The magnetization curve of the spin-(1, ½) Heisenberg ladder with staggered dimerization

Each cell n ∈ ℤ has spins aₙ and bₙ of lengths 1 and ½ (ħ = 1), and

H = H₀ − h Sᶻ_total, with H₀ = Σₙ [bₙ·aₙ₊₁ − 0.25 aₙ·bₙ₊₁ + 2 aₙ·bₙ].

Bound M, the ground state's Sᶻ per cell, for h ≥ 0.

Bounds on energies, M and h are rounded outwards (lower ones down, upper ones up). Widths come from the printed bounds.

Let e(h) be the ground-state energy per cell. At h = 2.8, the translates of

K = 0.45 b₁·a₂ + 0.55 b₂·a₃ − 0.1 a₁·b₂ − 0.15 a₂·b₃ + 0.1 a₁·b₁ + a₂·b₂ + 0.9 a₃·b₃ − 0.05 aᶻ₁ − 1.3 aᶻ₂ − 1.45 aᶻ₃ − 0.4 bᶻ₁ − 1.4 bᶻ₂ − bᶻ₃

add up to H. The lowest sectors of K begin at −3.471 for total Sᶻ = −½ (48 states), −3.605 for ½ (48), −3.638 for 3/2 (35) and −3.63881 for 5/2 (18). So e(2.8) ≥ −3.6389.

Below, L ≤ e comes in the same way from clusters of up to seven spins, with the best added operator that cancels between translates. These are separate certificates, which are not printed, and L(2.8) = −3.62969 improves on the bound from K. A matrix-product state with ⟨H₀⟩ ≤ ε and magnetization m (both rounded safely) gives e ≤ U = ε − hm, rounded up. Reversing all spins shows that M ≥ 0 for h > 0. A ground state at h is a trial state at h′, so (h′ − h)M ≤ U(h) − L(h′), and the best h′ on each side gives the last column. A cluster certificate proves M = 1.5 for h > 4.126.

h | ε | m | U | L | proved M
0 | −2.22953 | 0.5 | −2.22953 | −2.22979 | within ±0.51
0.4 | −2.22953 | 0.5 | −2.42953 | −2.42966 | 0.49935 to 0.50007
0.8 | −2.22953 | 0.5 | −2.62953 | −2.62966 | 0.49967 to 0.50008
1.2 | −2.22953 | 0.5 | −2.82953 | −2.82966 | 0.49983 to 0.50010
1.6 | −2.22953 | 0.5 | −3.02953 | −3.02966 | 0.49989 to 0.50014
2 | −2.22953 | 0.5 | −3.22953 | −3.22966 | 0.49991 to 0.50020
2.4 | −2.22953 | 0.5 | −3.42953 | −3.42966 | 0.49993 to 0.50040
2.8 | −2.22953 | 0.5 | −3.62953 | −3.62969 | 0.49 to 0.72
3.2 | −1.3773 | 0.7869 | −3.8953 | −3.914 | 0.66 to 0.92
3.6 | −0.8572 | 0.9398 | −4.2404 | −4.261 | 0.81 to 1.06
4 | −0.0005 | 1.1636 | −4.6549 | −4.662 | 0.98 to 1.43
4.4 | 1.375 | 1.5 | −5.225 | −5.225 | 1.5

The trial energy −2.22953 − 0.5h exceeds L(0) by at most 0.00026 and L(2.8) by at most 0.00016, so 0.5 − 0.00026/h ≤ M ≤ 0.5 + 0.00016/(2.8 − h) in between. For 0.7 ≤ h ≤ 2.1, this keeps M within 0.49962 to 0.50023, where 1/2 is 1/3 of saturation. The trial state at h = 0 has, averaged over n, ⟨aᶻₙ⟩ = 0.746, ⟨bᶻₙ⟩ = −0.246, ⟨bₙ·aₙ₊₁⟩ = −0.448, ⟨aₙ·bₙ₊₁⟩ = −0.228 and ⟨aₙ·bₙ⟩ = −0.919.

At h = 1.6, the rows 0.4 and 2.8 give (−2.42966 + 3.02953)/1.2 ≤ M ≤ (−3.02953 + 3.62969)/1.2. That interval depends on the cluster (a run of sites in the order a₁, b₁, a₂, …) as follows. The row a₁…b₃ beats the −3.6389 of K on the same cluster, because K has only simple weights and no other added operator.

best of up to three clusters of each length, by the sum of both L | L(0.4) | L(2.8) | M(1.6) | width, as a part of saturation | time
a₁…b₂ | −2.4343 | −3.648 | 0.496 to 0.516 | 1.3% | 0.2 s
a₁…a₃ | −2.431 | −3.6342 | 0.4987 to 0.5039 | 0.35% | 0.3 s
a₁…b₃ | −2.43026 | −3.63026 | 0.4993 to 0.5007 | 0.093% | 0.4 s
first table (up to 7 spins) | −2.42966 | −3.62969 | 0.49989 to 0.50014 | 0.017% | 3 s

The rounded table can't prove an exactly flat plateau, but it limits how wide one can be. A state of magnetization M has ⟨H₀⟩ ≥ L + hM for every row of the first table. To be a ground state it must lie at or below every trial energy, which is possible only between the fields listed here for chosen values of M.

M | ⟨H₀⟩ ≥ | lowest h | highest h
0 | −2.22979 | 0 | (−2.22953 + 2.22979)/0.5 ≤ 0.01
1/2 | −2.22966 | 0 | (−1.3773 + 2.22966)/(0.7869 − 0.5) ≤ 2.98
1 | −0.661 | (−0.661 + 1.3773)/(1 − 0.7869) ≥ 3.36 | (−0.0005 + 0.661)/(1.1636 − 1) ≤ 4.04